An off-centre donor in a flat parabolic dot

The confinement has ω_x = 0.25 and ω_y = 0.25. In effective atomic units and without spin, H = ½p² + 0.03125(x − 0.5)² + 0.03125y² − 1/r. Enclose E, the lowest level with even parity under y → −y, in the 2D continuum.

Bounds, including intermediate ones, are rounded outwards (lower ones down, upper ones up), and each ε up to which W ≥ 0 is proved is rounded down. Gaps and percentages come from the printed numbers.

Expanded, H = H₀ − 1/r with H₀ = ½p² + 0.03125r² − 0.03125x + 0.0078125. Its normal modes have Ω = 0.25 along x; Ω = 0.25 along y. So its spectrum in the sector starts at E₀ = 0.25.

Dropping the harmonic terms leaves the Coulomb level n = 1/2, so E ≥ −2. Giving 0.498p² to the attraction puts its level n = 1/2 at −2/0.996. Then H₀ − 0.498p² starts at 0.25·√0.004 ≥ 0.015. Together, E ≥ −1.994. From above, the trial function e^(−λr) with n, abs(m) = 1/2, 0 has ⟨H⟩ = 0.5λ² − 2λ + 0.0078125 + (3/64)/λ², and λ = 2 gives E ≤ −1.980.

To prove E ≥ ε, show that H − ε has no negative eigenvalue. For a share t of the kinetic energy, write H − ε = [t(p² + λ²)/2 − 1/r] + W. The bracket is diagonal in the Sturmians, which are Coulomb functions with the common exponent λ and ⟨1/r⟩ = 1. Its entries are tλn − 1, with n = radial nodes + |m| + ½, so only the first few are negative. If W ≥ 0, then W ≥ WP(PWP)⁻¹PW for any projector P (Aronszajn), and with P on a few Sturmians that leaves a finite matrix. For one function φ, with w = ⟨s, Wφ⟩ on each Sturmian s, the determinant changes sign, so that one negative eigenvalue is lifted, if ⟨φ, Wφ⟩ + Σw²/(tλn − 1) < 0. Sturmians left out of a table have w = 0.

Take t = 0.997, λ = 2 and ε = −1.981. Then H₀ − 0.4985p² starts at 0.25·√0.003 ≥ 0.013693. That is at least ε + tλ²/2 = 0.013, so W ≥ 0. For the single Sturmian φ with n, abs(m) = 1/2, 0,
  Wφ = [0.003/r − 0.0111875 + 0.03125r² − 0.03125x]φ.
The table has each operator's element between s and φ at λ = 1. By scaling, w is their sum with the weights −0.0111875/2 ≈ −0.0055938, 0.03125/2³ ≈ 0.0039063 and −0.03125/2² = −0.0078125, plus 0.003 for s = φ.
s (n, abs(m)) | overlap | r² | x | w | tλn − 1 | w²/(tλn − 1)
1/2, 0 | 1/2 | 3/4 | 0 | 0.003133 | −0.003 | −0.003272
3/2, 0 | −1/2 | −9/4 | 0 | −0.005992 | 1.991 | 1.8e-5
3/2, 1 | 0 | 0 | 3/4 | −0.005859 | 1.991 | 1.7e-5
5/2, 0 | 0 | 9/4 | 0 | 0.008789 | 3.985 | 1.9e-5
5/2, 1 | 0 | 0 | −√3/4 | 0.003383 | 3.985 | 2.9e-6
7/2, 0 | 0 | −3/4 | 0 | −0.002930 | 5.979 | 1.4e-6
The last column and ⟨φ, Wφ⟩ = 0.003133 add up to −8.1e-5 < 0. That lifts the bracket's only negative entry, so E ≥ −1.981.

Now P takes all Sturmians with n ≤ N. The upper bound is Rayleigh–Ritz's in the same shells, with its own λ, and both are checked in interval arithmetic.
N | functions | λ | t | lower | upper | gap/binding | seconds, given λ
1/2 | 1 | 2 | 0.997 | −1.980699 | −1.98046 | 1.1e-4 | 0.03
3/2 | 3 | 1.8 | 0.99997 | −1.9806899 | −1.980667 | 1.0e-5 | 0.02
5/2 | 6 | 2 | 0.997 | −1.9806885 | −1.9806865 | 9.0e-7 | 0.01
The binding energy obeys 2.2306865 ≤ E₀ − E ≤ 2.2306885, and relative gaps use its lower end. The earlier lower bounds fall short of the best upper one by 0.87% (free atom), 0.60% (shared kinetic energy) and 0.014% (one-function projection).

At N = 3/2 and λ = 1.8, a small t leaves more Sturmians with tλn < 1, and a large t makes W ≥ 0 fail sooner:
t | 1/(tλ) | W ≥ 0 is proved up to ε = | lower
0.1 | 5.56 | 0.075 | none found
0.2 | 2.78 | −0.101 | none found
0.5 | 1.11 | −0.634 | −1.980734
0.99997 | 0.556 | −1.619 | −1.9806899
0.99998 | 0.556 | −1.619 | −1.9806899

The best Ritz function's moments (uncertified), with the first trial's in brackets, are ⟨1/r⟩ ≈ 4.02 (4.00), ⟨x²⟩ ≈ 0.183 (0.188), ⟨y²⟩ ≈ 0.183 (0.188) and ⟨x⟩ ≈ 0.00482 (0). The weights of abs(m) = 0 and 1 are 0.999966 and 3.4e-5.

Other levels, bounded the same way:
sector | level | lower | upper | level − E ≥ | ≤
odd in y | 1 | −0.0222 | −0.0221 | 1.9584 | 1.9586

The sector's lowest level of H + gx is concave in g, and its slope is the mean ⟨x⟩. So the chords between lower bounds at ±g and E ≤ −1.9806865 enclose that mean.
g | lower at g | lower at −g | mean ≥ | ≤
0.009 | −1.9806512 | −1.9807383 | 0.0039 | 0.0058
0.0009 | −1.9806842 | −1.9806929 | 0.0025 | 0.0072
0.00009 | −1.9806880 | −1.9806889 | −0.017 | 0.027